Is the CCSD density matrix that of any state? Propadienone (H₂CCCO) with its H1–C1–C2–C3 dihedral at 90°, (4e, 4o)

The model geometry is planar Cs, with these bond lengths in Å: C1–C2 1.31; C2–C3 1.27; C3–O 1.17; C1–H1 1.08; C1–H2 1.08. Angles: C3–C2–C1 160°, O–C3–C2 169°, H1–C1–C2 121°, H2–C1–C2 123°. Dihedrals: O–C3–C2–C1 180°, C3–C2–C1–H1 180°. From there the two halves turn rigidly about C1–C2, until the dihedral H1–C1–C2–C3 is 90°. H is the Coulomb Hamiltonian of 4 electrons in the 4 natural orbitals of a singlet CASSCF/cc-pVDZ solution, with 12 inner orbitals kept full. This finite model is defined by its integrals in double precision, and its lower bounds say nothing about the continuum.

Orbitals (main atomic weights):
1: π(C3–O); O 2p 48%, C3 2p 36%
2: π(C1–C2); C1 2p 40%, C2 2p 38%
3: π*(C1–C2, C3–O); C1 2p 48%, C2 2p 20%, C3 2p 15%
4: π*(C2–C3, C3–O); C3 2p 43%, C2 2p 24%

The determinant Φ with occupations |2200⟩ lies at −189.5423 hartree. E is H's lowest singlet eigenvalue, in millihartree (mEh) from there, and −E will be called the correlation energy. Which positivity conditions do the CCSD moments break, and does that take the CCSD energy below E?

Energy bounds are rounded outwards (lower ones down, upper ones up), and the Hartree–Fock, MP2, CCSD and CCSD(T) energies towards E. The bounds' gaps, and the percentages that follow, come from the printed numbers, and are rounded up where marked ≤.

⟨H⟩ is linear in the one- and two-electron density matrices (the moments), so its minimum under conditions that every state obeys is a lower bound, here certified in interval arithmetic. The minimizing moments are called the optimum. With annihilators a, occupations n = a†a and their total N, ⟨B†B⟩ ≥ 0 for any linear combination B of monomials aa (D), a†a† (Q) or a†a (G). For aaa (T1) or a†aa (T2), the three-electron terms cancel in ⟨B†B + BB†⟩ ≥ 0. The moments are spin-invariant, and obey the sum rules ⟨X(N − 4)⟩ = ⟨XS_z⟩ = 0 for X = 1 or a†a.

Full CI (20 singlet functions) gives a state Ψ with the leading weights |2200⟩ 0.920, |2020⟩ 0.041, |1111⟩ 0.015, |0202⟩ 0.0066, |0211⟩ 0.0056, |0220⟩ 0.0046. Ψ proves E ≤ −62.782 and is numerically exact, so a lower bound's gap to that is its own slack. MP2, CCSD (iterated from the CISD amplitudes) and CCSD(T) are floating-point values for the same H, on the restricted Hartree–Fock solution that Φ relaxes to. Its HOMO–LUMO gap is 0.52 hartree. In mEh from Φ, it lies at −0.709, MP2 at −35.422, CCSD at −62.564 and CCSD(T) at −62.736.

The CCSD moments are symmetrized matrix elements between its left (Λ) and right states. They obey the sum rules and give its energy, but since the two states differ, squares need not be positive. Like the optima, they are uncertified. In this selection, n with no arrow counts both spins, and S is an orbital's spin.
rounded mean of | Ψ | CCSD | DQG+T1+T2 | DQG
n₁ | 1.947 | 1.948 | 1.947 | 1.947
n₂ | 1.891 | 1.891 | 1.891 | 1.889
n₃ | 0.118 | 0.118 | 0.118 | 0.117
n₄ | 0.044 | 0.043 | 0.044 | 0.047
a†₃↑a†₃↓a₂↓a₂↑ | −0.197 | −0.197 | −0.197 | −0.200
a†₄↑a†₄↓a₁↓a₁↑ | −0.084 | −0.085 | −0.084 | −0.095
a†₃↑a†₃↓a₁↓a₁↑ | −0.066 | −0.067 | −0.066 | −0.061
S₃·S₄ | −0.016 | −0.016 | −0.016 | −0.012
S₁·S₂ | −0.011 | −0.012 | −0.011 | −0.008

An eigenvalue is the least value of a condition's mean square over B with coefficients of norm 1. For the CCSD moments:
condition | eigenvalue | its operator B
D | −0.00021 | 0.95 a₄↓a₄↑ + 0.22 a₄↓a₃↑ − 0.22 a₄↑a₃↓ + …
Q | −0.00011 | 0.95 a†₁↑a†₁↓ − 0.20 a†₂↑a†₂↓ + 0.16 a†₁↑a†₂↓ − 0.16 a†₁↓a†₂↑ + …
G | −0.00023 | 0.65 a†₁↑a₄↑ + 0.65 a†₁↓a₄↓ + 0.21 a†₂↑a₄↑ + 0.21 a†₂↓a₄↓ + 0.13 a†₁↑a₃↑ + …
T1 | −0.00002 | 0.75 a₃↓a₃↑a₁↑ − 0.43 a₄↓a₄↑a₁↑ + 0.30 a₄↑a₃↓a₁↑ − 0.29 a₄↓a₃↑a₁↑ + 0.14 a₃↓a₃↑a₂↑ + …
T2 | −0.00058 | 0.38 n₄↑a₂↑ + 0.36 n₄↓a₂↑ + 0.28 n₄↓a₃↑ + 0.28 n₃↓a₂↑ + 0.25 n₃↑a₂↑ + …

CCSD violates D, for example on orbitals 1 [π(C3–O)], 2 [π(C1–C2)], 3 [π*(C1–C2, C3–O)] and 4 [π*(C2–C3, C3–O)]. Take B₁ = a₂↑a₁↑ and B₂ = a₄↑a₃↑.
rounded mean of | Ψ | CCSD
B₁†B₁ = n₁↑n₂↑ | 0.920414 | 0.919884
B₂†B₂ = n₃↑n₄↑ | 0.001480 | 0.000392
B₁†B₂ = a†₁↑a†₂↑a₄↑a₃↑ | −0.019083 | −0.019365
In the last column the cross term's size exceeds the Cauchy–Schwarz limit √(0.919884×0.000392) = 0.018989. For B = B₁ + 43B₂, ⟨B†B⟩ = 0.919884 + 1849×0.000392 − 86×0.019365 = −0.020698, against 2.015796 in Ψ.

CCSD violates T1, for example on orbitals 1 [π(C3–O)], 2 [π(C1–C2)], 3 [π*(C1–C2, C3–O)] and 4 [π*(C2–C3, C3–O)]. Take B₁ = a₂↓a₂↑a₁↑, B₂ = a₃↓a₃↑a₁↑, B₃ = a₄↑a₃↓a₁↑ and B₄ = a₄↓a₄↑a₁↑ (braces are anticommutators).
rounded mean of | Ψ | CCSD
{B₁†, B₁} = n₁↑n₂↑n₂↓ + (1−n₁↑)(1−n₂↑)(1−n₂↓) = 1 − n₁↑ − n₂↑ − n₂↓ + n₁↑n₂↑ + n₁↑n₂↓ + n₂↑n₂↓ | 0.921091 | 0.919488
{B₂†, B₂} = n₁↑n₃↑n₃↓ + (1−n₁↑)(1−n₃↑)(1−n₃↓) | 0.048620 | 0.049766
{B₃†, B₃} = n₁↑n₃↓n₄↑ + (1−n₁↑)(1−n₃↓)(1−n₄↑) | 0.013387 | 0.013701
{B₄†, B₄} = n₁↑n₄↑n₄↓ + (1−n₁↑)(1−n₄↑)(1−n₄↓) | 0.007253 | 0.007334
{B₁†, B₂} = [n₁↑ + (1−n₁↑)]a†₂↑a†₂↓a₃↓a₃↑ = a†₂↑a†₂↓a₃↓a₃↑ | −0.197278 | −0.197306
{B₁†, B₃} = [n₁↑ + (1−n₁↑)]a†₂↑a†₂↓a₄↑a₃↓ = a†₂↑a†₂↓a₄↑a₃↓ | 0.033986 | 0.033007
{B₁†, B₄} = [n₁↑ + (1−n₁↑)]a†₂↑a†₂↓a₄↓a₄↑ = a†₂↑a†₂↓a₄↓a₄↑ | −0.043044 | −0.042239
{B₂†, B₃} = −[n₁↑n₃↓ − (1−n₁↑)(1−n₃↓)]a†₃↑a₄↑ = (1 − n₁↑ − n₃↓)a†₃↑a₄↑ | −0.013905 | −0.014059
{B₂†, B₄} = [n₁↑ + (1−n₁↑)]a†₃↑a†₃↓a₄↓a₄↑ = a†₃↑a†₃↓a₄↓a₄↑ | 0.013364 | 0.013875
{B₃†, B₄} = −[n₁↑n₄↑ − (1−n₁↑)(1−n₄↑)]a†₃↓a₄↓ = (1 − n₁↑ − n₄↑)a†₃↓a₄↓ | −0.002280 | −0.002303
For B = 3B₁ + 19B₂ + 10B₃ − 15B₄, the last column gives ⟨B†B + BB†⟩ = 9×0.919488 + 361×0.049766 + 100×0.013701 + 225×0.007334 − 114×0.197306 + 60×0.033007 + 90×0.042239 − 380×0.014059 − 570×0.013875 + 300×0.002303 = −0.010056, against 0.018312 in Ψ.

The lower bounds L are:
conditions | L | gap over −E | seconds
DQ | −82.930 | 32% | 0.03
DQG | −64.226 | 2.3% | 0.06
DQG+T1 | −62.800 | 0.029% | 0.08
DQG+T1+T2 | −62.783 | ≤ 0.0016% | 0.2
Each comes with an identity ⟨H⟩ − L = a sum of squares, which holds for any moments that obey the sum rules. Split by condition, the certificates found give, in mEh:
certificate | moments | D | Q | G | T1 | T2 | rounding | ⟨H⟩ − L
DQ | Ψ | 10.226 | 9.921 | – | – | – | 0.001 | 20.148
DQ | CCSD | 10.341 | 10.025 | – | – | – | 0.000 | 20.366
DQG | Ψ | 0.295 | 0.186 | 0.963 | – | – | 0.000 | 1.444
DQG | CCSD | 0.324 | 0.215 | 1.124 | – | – | −0.001 | 1.662
DQG+T1 | Ψ | 0.012 | 0.003 | 0.000 | 0.002 | – | 0.001 | 0.018
DQG+T1 | CCSD | 0.087 | 0.067 | 0.000 | 0.082 | – | 0.000 | 0.236
DQG+T1+T2 | Ψ | 0.000 | 0.000 | 0.000 | 0.000 | 0.000 | 0.001 | 0.001
DQG+T1+T2 | CCSD | 0.000 | 0.000 | 0.000 | 0.017 | 0.201 | 0.001 | 0.219

CCSD is at least 0.218 mEh above E (about 0.35% of −E), although no state has its moments. CCSD(T) is at least 0.046 mEh above E (about 0.073% of −E). MP2 is at least 27.360 mEh above E (about 44% of −E).